Bounds on the charge gap of 2,1,3-benzothiadiazole in the Pariser–Parr–Pople model

The molecule is C₆H₄N₂S, with the SMILES c1ccc2nsnc2c1. Its nine heavy atoms, numbered in that order, have one π orbital each, and the 10 bonds are 1–2–…–9, 1–9 and 4–8. The Hamiltonian is H = −t Σ hᵢⱼ + Σ εᵢnᵢ + U Σ nᵢ↑nᵢ↓ + Σ Vᵢⱼ(nᵢ − zᵢ)(nⱼ − zⱼ), where hᵢⱼ = Σσ (c†ᵢσ cⱼσ + h.c.) hops along a bond. Here t = 2.4 eV and U = 8 eV. The site energy εᵢ is −2 eV on nitrogens 5 and 7, −6 eV on sulfur 6, and 0 elsewhere. The core charge zᵢ is 2 on atom 6, and 1 elsewhere. The geometry is idealized as flat, with bonds of 1.4 Å and regular rings. The last sum has each pair of atoms once. At r Å apart, Vᵢⱼ is the screened form U/(2√(1 + 0.6117r²)) rounded to 0.01 eV, which at the shortest distances gives 2.70 eV at 1.40 Å, 1.97 eV at 2.265 Å and 1.87 eV at 2.42 Å.

E(N) is the lowest energy of this finite lattice model with N π electrons and any spin. We bound Δ = E(11) + E(9) − 2E(10), the model's ionization energy less its electron affinity.

Bounds are rounded outwards (lower ones down, upper ones up). Differences and percentages come from the printed numbers.

The Hückel levels are −8.2525, −4.9514, −3.5493, −2.9228, −1.6764, 0.5628, 2.7639, 2.9023 and 5.1233 eV, so 10 free electrons close a shell below a gap of 2.2392 eV. Atom by atom, the frontier orbitals are (0.29, −0.29, −0.50, −0.05, 0.40, 0, −0.40, 0.05, 0.50) at −1.6764 eV and (0.24, 0.24, −0.30, −0.17, 0.51, −0.37, 0.51, −0.17, −0.30) at 0.5628 eV. The interaction alone is least for occupations such as 111111111, 111121111 and 111121211, with 9, 10 and 11 electrons.

energy | N = 9 | N = 10 | N = 11 | second difference
free electrons | −41.0284 | −42.7048 | −42.1420 | 2.2392
least interaction energy | 0 | 5.3 | 12.57 | 1.97
best determinant found (upper bounds) | −27.658 | −25.892 | −19.385 | 4.741
Lanczos vector (upper bounds) | −29.112 | −27.504 | −20.608 | 5.288

The Lanczos vectors have spins 1/2, 0 and 1/2. To prove Δ > 0, lower bounds on E(9) and E(11) must add up to more than 2×(−27.504) = −55.008 eV. For each N we minimize ⟨H⟩ over moments for which ⟨A†B⟩ is a positive semidefinite matrix and ⟨A†(Σnᵢ − N)⟩ = 0, averaging over the symmetry (1↔2, 3↔9, 4↔8, 5↔7), and verify the dual solution in interval arithmetic. For N = 9 and 11 every multiplet has a member with total Sᶻ = ½, so that is fixed too. Rung 0 draws A and B from 1, cᵢσ, nᵢ, nᵢ↑nᵢ↓, cᵢ↑cᵢ↓ and the spins Sᵢ, and each later rung adds a family, all together with adjoints, spin-rotated images and i ↔ j.

rung | added | most moments | seconds | E(9) ≥ | E(10) ≥ | E(11) ≥ | Δ ≥ | Δ ≤
0 | – | 263 | 0.6 | −38.410 | −36.037 | −27.431 | −10.833 | 22.354
1 | nᵢ↓cᵢ↑ on the 9 atoms | 375 | 0.5 | −31.493 | −29.411 | −22.743 | 0.772 | 9.102
2 | c†c and cc on all 36 pairs (the D, Q and G conditions) | 2811 | 116 | −29.556 | −27.812 | −20.898 | 4.554 | 5.904
3 | Sᶻᵢcⱼ↑ + S⁻ᵢcⱼ↓ on the 10 bonds | 3125 | 165 | −29.518 | −27.774 | −20.881 | 4.609 | 5.828
4 | nᵢcⱼ↑ on the 10 bonds | 3734 | 180 | −29.484 | −27.751 | −20.865 | 4.659 | 5.782

Rung 1 is the first to prove Δ > 0. By the last, 10 electrons are favoured over both 9 and 11 for every chemical potential between −27.504 + 29.484 = 1.980 and −20.865 + 27.504 = 6.639 eV. From rung 2 on, the interaction provably widens the free gap of 2.2392 eV. The last brackets on the three energies are 0.372, 0.247 and 0.257 eV wide, which makes that on Δ 1.123 eV wide, or 21% of the trial states' |Δ|.

Rung 2 gives these bounds when it is told less about the sector.

rung 2 with | E(9) ≥ | E(10) ≥ | E(11) ≥ | Δ ≥ | Δ ≤
no condition on Sᶻ | −29.756 | −27.812 | −21.036 | 4.216 | 5.904
only ⟨Σnᵢ⟩ = N | −29.757 | −27.813 | −21.040 | 4.211 | 5.906

These are some of the last rung's uncertified moments, with the symmetry-averaged trial states' in brackets.

moment | N = 9 | N = 10 | N = 11
⟨n₁⟩ | 0.921 (0.924) | 1.015 (1.013) | 1.106 (1.102)
⟨n₃⟩ | 0.868 (0.855) | 1.014 (1.011) | 1.142 (1.142)
⟨n₄⟩ | 0.986 (0.996) | 1.013 (1.012) | 1.032 (1.025)
⟨n₅⟩ | 1.103 (1.099) | 1.283 (1.286) | 1.444 (1.453)
⟨n₆⟩ | 1.245 (1.254) | 1.350 (1.355) | 1.551 (1.554)
Σ⟨nᵢ↑nᵢ↓⟩ | 1.532 (1.657) | 2.163 (2.240) | 2.857 (2.947)